Exactly solvable pieces for the spin-1 Heisenberg model on the bilayer kagome lattice, J = (3/4, −1)

Spins 1 sit on the infinite bilayer kagome lattice. Its 2D cell has six sites (A1 to A6), and A2(0,1) is A2 shifted by (0,1) cells. Each cell's 15 bonds form two symmetry classes:
class 1, J₁ = 3/4: A1–A2, A1–A2(0,1), A1–A3, A1–A3(−1,1), A2–A3, A2–A3(−1,0), A4–A5, A4–A5(−1,1), A4–A6, A4–A6(0,1), A5–A6, A5–A6(1,0) (in a layer, making separate nets)
class 2, J₂ = −1: A1–A4, A2–A6, A3–A5 (rungs, making dimers)
H = Σ J Sᵢ·Sⱼ counts each bond once, with ħ = 1. Bound the ground-state energy per site, e.

Decimal bounds are rounded outwards (lower ones down, upper ones up). Gaps and percentages come from the printed numbers.

Let cₖ be the mean of ⟨S·S⟩ over class k. The classes have 2 and 1/2 bonds per site, so e = (3/2)c₁ − (1/2)c₂. An operator inequality on a small piece, averaged over its symmetry copies, constrains c₁ and c₂ in any state. Minimizing e under such constraints gives a lower bound. A piece's sites are numbered as listed, and a sum of spins shares its letter with its quantum number.

Single bonds allow −2 ≤ c₁, c₂ ≤ 1, so e ≥ −7/2, with the optimum c = (−2, 1).

Stars.
(a) On the four-arm star {A1, A2, A3, A2(0,1), A3(−1,1)}, K = S₂+S₃+S₄+S₅ and T = S₁+K give S₁·K = (1/2)T(T+1) − (1/2)K(K+1) − 1, with minimum −5 at (K, T) = (4, 3) (next −4 at (3, 2), then −3 at (2, 1)). Its four bonds of class 1 give 4c₁ ≥ −5, which the last optimum's −8 violates.
By c₂ ≤ 1 and (a), e = (1/2)(−c₂) + (3/8)(4c₁) ≥ −1/2 − 15/8 = −19/8, now at c = (−5/4, 1).

Simplices.
(b) On the triangle {A1, A2, A3}, T = S₁+S₂+S₃ gives S₁·S₂ + S₁·S₃ + S₂·S₃ = (1/2)T(T+1) − 3, with minimum −3 at T = 0 (next −2 at 1, then 0 at 2). Its three bonds of class 1 give 3c₁ ≥ −3, which the last optimum's −15/4 violates.
By c₂ ≤ 1 and (b), e = (1/2)(−c₂) + (1/2)(3c₁) ≥ −1/2 − 3/2 = −2, now at c = (−1, 1).

Complete multipartite pieces gain nothing, as c = (−1, 1) still satisfies the one inequality kept for these pieces: 2c₁ + 2c₂ ≥ −6, from equal weights on the square {A1, A5, A3, A4} (opposite corners first).

Pieces with weighted inner bonds.
(c) On the bow tie {A1, A2, A3, A2(0,1), A3(−1,1)}, K = S₂+S₃, L = S₄+S₅, M = K+L and T = S₁+M give 2S₁·M + S₄·S₅ + S₂·S₃ = T(T+1) − M(M+1) + (1/2)L(L+1) + (1/2)K(K+1) − 6, with minimum −8 at (K, L, M, T) = (1, 1, 2, 1), (1, 2, 3, 2) and (2, 2, 4, 3) (next −7 at (0, 1, 1, 0) and (0, 2, 2, 1)), up to swapping like groups of sites. Its six bonds of class 1, counted with their weights, give 10c₁ ≥ −8, which the last optimum's −10 violates.
By c₂ ≤ 1 and (c), e = (1/2)(−c₂) + (3/20)(10c₁) ≥ −1/2 − 6/5 = −17/10, now at c = (−4/5, 1).

Trial states give upper bounds.
Point the spins in a plane, with A1 at 0°, A2 at 120°, A3 at 240°, A4 at 0°, A5 at 240°, A6 at 120° in every cell. Then c₁ = cos 120° and c₂ = cos 0°, so e ≤ −5/4 = −1.25.
Put A3 and A5 down and A1, A2, A4 and A6 up in every cell. Then 8 of 12 and 0 of 3 bonds are antiparallel, so c = (−1/3, 1) and e ≤ −1.
On each antiparallel bond, with i up and j down, now apply exp(−2iθ SˣᵢSʸⱼ), and write s = sin θ, u = cos θ. These gates commute, and a partner of spin S shortens a site's mean spin by u^(2S). Summing 2S over a site's partners gives m = 4 (A1, A2, A4, A6) and 8 (A3, A5). With g = uᵐ⁻¹, a gated bond's ⟨S·S⟩ is multiplied by gᵢgⱼ + s(gᵢ + gⱼ), and any other's by u^(2S) for each partner that its ends don't share:
  c₁ = (1/3)u⁴ − (2/3)u¹⁰ − (2/3)su³ − (2/3)su⁷
  c₂ = (2/3)u⁸ + (1/3)u¹⁶
At s = 0.14, c ≈ (−0.46114, 0.90043) and e ≤ −1.1419.

Each row keeps the pieces above it, except in the last column. Gaps run from the exact fractions above to the −5/4 of the coplanar state, relative to its magnitude.
pieces added | inequalities kept for these pieces (the strongest for each left side) | e ≥ | gap | e ≥ from these and single bonds
single bonds | 4 | −3.5000 | 180% | −3.5000
stars | 5 | −2.3750 | 90% | −2.3750
simplices | 1 | −2.0000 | 60% | −2.0000
complete multipartite pieces | 1 | −2.0000 | 60% | −3.5000
pieces with weighted inner bonds | 13 | −1.7000 | 36% | −1.7000
Of the inequalities kept in all rows together, 16 aren't printed above, as no bound in the table needs them.

So −1.7000 ≤ e ≤ −1.2500. The coplanar state, with c = (−1/2, 1), leaves slack 0 in c₂ ≤ 1 and 3 in (c). Multiplied by 1/2 and 3/20, that is 0% and 100% of the gap of 9/20. With e ≤ −5/4, single bonds and the lettered inequalities force −0.800 ≤ c₁ ≤ −0.500; c₂ ≥ 0.100.